Two strictly correlated electrons in a triple dot

In the continuous plane, the density ρ is a sum of normalized Gaussians ∝ exp(−a|r − R|²) with centres R on the z axis: weight 0.25 with a = 1 at z = 0, weight 1.5 with a = 2 at z = 4 and weight 0.25 with a = 1 at z = 6. At distance d the two electrons repel with 1/d. V is the least mean repulsion of any plan, a joint distribution of their positions with density ρ.

Bounds on V are rounded outwards (lower ones down, upper ones up). Percentages come from the printed numbers.

Let s be the distance from the z axis. Each electron has ⟨z⟩ = 3.75, a variance of 2.75 in z, and ⟨s²⟩ = 0.313. The mean d² is at most 4(2.75 + 0.313), which would need a fixed centre of mass. As 1/d is falling and convex in d², V ≥ 0.285, which misses by 41% of V (in percentages, the best upper bound below stands for V). Independent electrons would repel by 1.20 (uncertified).

Putting them on opposite sides of the axis keeps ρ and maximizes d² = (z − z′)² + (s + s′)², which leaves a transport problem in the half-plane of (z, s). On a mesh, a plan that pairs cells gives an upper bound. A bilinear Kantorovich potential with u(r) + u(r′) ≤ 1/d everywhere gives V ≥ ∫ρu. Both allow for the curvature of 1/d, at most 2/d³, inside the cells, and for the density beyond the mesh.
cells | V ≥ | V ≤ | gap/V | time
18×6 | 0.391 | 0.505 | 23% | 0.2 s
30×10 | 0.4685 | 0.4911 | 4.6% | 0.4 s
48×16 | 0.4812 | 0.4880 | 1.4% | 2 s
72×24 | 0.48433 | 0.48682 | 0.51% | 16 s
108×36 | 0.48537 | 0.48640 | 0.21% | 150 s

Moving the dots, with their shapes fixed (72×24 cells):
centres | V ≥ | V ≤
0, 1, 1.5 | 0.6753 | 0.6783
0, 2, 3 | 0.5900 | 0.5927
0, 6, 9 | 0.4324 | 0.4352

The rest is uncertified, from the finest mesh. For an electron at a given z, the table has the density per unit length, the mean number to its left, its partner's mean position and distance, u on and off the axis, and half the Hartree potential on the axis, which an independent partner would give. Only the potentials' slopes are comparable.
z | per length | number to the left | partner's z | distance | u, s = 0 | u, s = 0.4 | ½v_H
0 | 0.14 | 0.13 | 4.2 | 4.3 | −0.247 | −0.248 | 0.43
1 | 0.05 | 0.23 | 4.4 | 3.5 | −0.178 | −0.180 | 0.42
2 | 0.003 | 0.25 | 4.4 | 2.5 | −0.060 | −0.068 | 0.49
3 | 0.16 | 0.28 | 4.5 | 1.6 | 0.209 | 0.179 | 0.96
4 | 1.20 | 1.00 | 2.0 | 3.3 | 0.494 | 0.481 | 1.98
5 | 0.21 | 1.74 | 3.6 | 1.7 | 0.243 | 0.211 | 1.04
6 | 0.14 | 1.87 | 3.8 | 2.4 | −0.031 | −0.040 | 0.63

The plan has a correlation coefficient of −0.16 along the axis and −0.68 across it. Its mean d² is 7.45, against the limit of 12.3, and d has mean 2.47 and spread 1.2. With 1.74 electrons below z = 5, both lie on one side of it with probability 0.74; the least possible is 0.74, and independence gives 0.77.